A local average in the hard-core lattice gas on the kagome lattice

The infinite kagome lattice has sites A, B and C in each cell (x,y). The bonds are A–B, A–B(−1,0), A–C, A–C(0,−1), B–C, B–C(1,−1) and their translates, where a bare letter means cell 0. Each site holds n = 0 or 1 particles. The Boltzmann weight has a factor (1 − nᵢnⱼ) for each bond and (1/4)^nᵢ for each site. Bound ⟨nᵢ⟩ on site C, averaged over the lattice's symmetries, in any periodic Gibbs state.

Bounds are rounded outwards (lower ones down, upper ones up), and the gaps between them come from the printed numbers.

Averaging over lattice symmetries keeps a state Gibbs. In a Gibbs state any finite set of free sites has Boltzmann probabilities given its boundary (the Dobrushin–Lanford–Ruelle equations), but the boundary's distribution is unknown. So any quantity's average lies between its least and greatest conditional mean, and terms that average to zero by symmetry may be added to it first. The tables give these conditional means, with one boundary state for each distinct row of means, and in each ⟨X⟩ is the wanted average. Boundary states that break an exclusion, or leave the free sites no allowed state, cannot occur and are left out.

Let site 0 = A be free, with the boundary 1 = B, 2 = B(−1,0), 3 = C, 4 = C(0,−1). Take X = n₀ and Y = (n₁ + n₂ + n₃ + n₄)/4. By symmetry ⟨X⟩ = ⟨Y⟩.
boundary | odds 0:1 | X | Y | X − (4/9)(X − Y) | X − (2/7)(X − Y)
0000 | 4:1 | 1/5 | 0 | 1/9 | 1/7
0001 | 1:0 | 0 | 1/4 | 1/9 | 0.071
0011 | 1:0 | 0 | 1/2 | 0.222 | 1/7
X − (4/9)(X − Y) is least at 0000 and 0001, so ⟨X⟩ ≥ 1/9. X − (2/7)(X − Y) is greatest at 0000 and 0011, so ⟨X⟩ ≤ 1/7.

Let sites 0 = B(−1,0) and 1 = A be free, with the boundary 2 = A(−1,0), 3 = C(−1,0), 4 = C(0,−1), 5 = B, 6 = C. Take X = (n₀ + n₁)/2, Y = (n₂ + n₃ + n₄ + n₅ + n₆)/5 and V = n₄. By symmetry ⟨X⟩ = ⟨Y⟩ and ⟨X⟩ = ⟨V⟩.
boundary | odds 00:01:10 | X | Y | V | X − (5/18)(X − Y) − (1/18)(X − V) | X − (10/39)(X − Y) + (1/39)(X − V)
00000 | 4:1:1 | 1/6 | 0 | 0 | 1/9 | 5/39
00001 | 4:0:1 | 1/10 | 1/5 | 0 | 0.122 | 5/39
00100 | 1:0:0 | 0 | 1/5 | 1 | 1/9 | 0.026
00101 | 1:0:0 | 0 | 2/5 | 1 | 0.167 | 0.077
01001 | 1:0:0 | 0 | 2/5 | 0 | 1/9 | 0.103
01101 | 1:0:0 | 0 | 3/5 | 1 | 0.222 | 5/39
X − (5/18)(X − Y) − (1/18)(X − V) is least at 00000, 00100 and 01001, so ⟨X⟩ ≥ 1/9. X − (10/39)(X − Y) + (1/39)(X − V) is greatest at 00000, 00001 and 01101, so ⟨X⟩ ≤ 5/39.

Let sites 0 = C(0,−1), 1 = B(−1,0) and 2 = A be free, with the boundary 3 = A(0,−1), 4 = B(0,−1), 5 = A(−1,0), 6 = C(−1,0), 7 = B, 8 = C. Take X = (n₀ + n₁ + n₂)/3 and Y = (n₃ + n₄ + n₅ + n₆ + n₇ + n₈)/6. By symmetry ⟨X⟩ = ⟨Y⟩.
boundary | odds 000:001:010:100 | X | Y | X − (2/9)(X − Y) | X − (4/25)(X − Y)
000000 | 4:1:1:1 | 1/7 | 0 | 1/9 | 3/25
000001 | 4:0:1:1 | 1/9 | 1/6 | 0.123 | 3/25
000101 | 4:0:0:1 | 1/15 | 1/3 | 0.126 | 0.109
010101 | 1:0:0:0 | 0 | 1/2 | 1/9 | 0.080
X − (2/9)(X − Y) is least at 000000 and 010101, so ⟨X⟩ ≥ 1/9. X − (4/25)(X − Y) is greatest at 000000 and 000001, so ⟨X⟩ ≤ 3/25.

Let sites 0 = A, 1 = B and 2 = A(1,0) be free, with the boundary 3 = B(−1,0), 4 = C, 5 = C(0,−1), 6 = C(1,−1), 7 = B(1,0), 8 = C(1,0). Take X = (n₀ + n₂)/2, Y = (n₁ + n₃ + n₄ + n₅ + n₆ + n₇ + n₈)/7 and V = n₁. By symmetry ⟨X⟩ = ⟨Y⟩ and ⟨X⟩ = ⟨V⟩.
boundary | odds 000:001:010:100:101 | X | Y | V | X − (19/48)(X − Y) + (2/53)(X − V) | X − (11/49)(X − Y) − (15/52)(X − V)
000000 | 16:4:4:4:1 | 5/29 | 4/203 | 4/29 | 0.1133 | 0.128
000001 | 4:0:1:1:0 | 1/12 | 1/6 | 1/6 | 0.1132 | 0.126
000100 | 4:0:0:1:0 | 1/10 | 1/7 | 0 | 0.121 | 0.081
000101 | 4:0:0:1:0 | 1/10 | 2/7 | 0 | 0.177 | 0.113
001001 | 4:0:1:0:0 | 0 | 11/35 | 1/5 | 0.117 | 0.128
001100 | 1:0:0:0:0 | 0 | 2/7 | 0 | 19/168 | 0.064
001101 | 1:0:0:0:0 | 0 | 3/7 | 0 | 0.170 | 0.096
011101 | 1:0:0:0:0 | 0 | 4/7 | 0 | 0.226 | 44/343
X − (19/48)(X − Y) + (2/53)(X − V) is least at 001100, so ⟨X⟩ ≥ 19/168. X − (11/49)(X − Y) − (15/52)(X − V) is greatest at 011101, so ⟨X⟩ ≤ 44/343.

Using every such identity gives a linear program for the boundary states' probabilities. Each row below adds one set of free sites, which replaces any that it contains. Gaps are relative to |⟨nᵢ⟩|, which is 0.118 at the last row's midpoint.
region added | unknowns | ⟨nᵢ⟩ ≥ | ⟨nᵢ⟩ ≤ | gap | time
each single site | 4 | 0.111 | 0.143 | 27% | <0.01 s
B(−1,0), A | 12 | 0.1111 | 0.1201 | 7.6% | <0.01 s
C(0,−1), B(−1,0), A | 7 | 0.1111 | 0.1200 | 7.5% | <0.01 s
A, B, A(1,0) | 28 | 0.1162 | 0.1189 | 2.3% | 0.02 s
B(0,−1), C(0,−1), A(1,−1), A | 64 | 0.11792 | 0.11889 | 0.82% | 0.06 s
B(0,−1), C(0,−1), A(1,−1), A, B | 74 | 0.11792 | 0.11889 | 0.82% | 0.06 s
B(0,−1), C(0,−1), A(1,−1), C(1,−1), A, B | 41 | 0.11792 | 0.11889 | 0.82% | 0.03 s
A, B, C, A(1,0), C(1,0), A(0,1), B(0,1) | 52 | 0.11802 | 0.11856 | 0.46% | 0.04 s
A, B, C, A(1,0), C(1,0), A(0,1), B(0,1), A(1,1) | 43 | 0.11809 | 0.11856 | 0.40% | 0.03 s
A, B, C, A(1,0), B(1,0), C(1,0), A(0,1), B(0,1), C(0,1) | 87 | 0.118098 | 0.118186 | 0.075% | 0.1 s

In row 10, the range is [0.0000, 0.1465] from one region and its own symmetries alone, [0.1165, 0.1186] with identities between single sites and [0.1180, 0.1182] with those between pairs. The largest shifts, in total variation, that each neighbour alone can cause in a site's distribution sum to as much as 4×1/5 = 0.800, so Dobrushin's criterion proves the Gibbs state unique. With the weight (1/4)^(nᵢ) changed to w^(nᵢ), row 10 gives [0.0679, 0.0680] at w = 1/10, [0.0944, 0.0946] at w = 1/6, [0.1466, 0.1470] at w = 2/5 and [0.1709, 0.1717] at w = 3/5.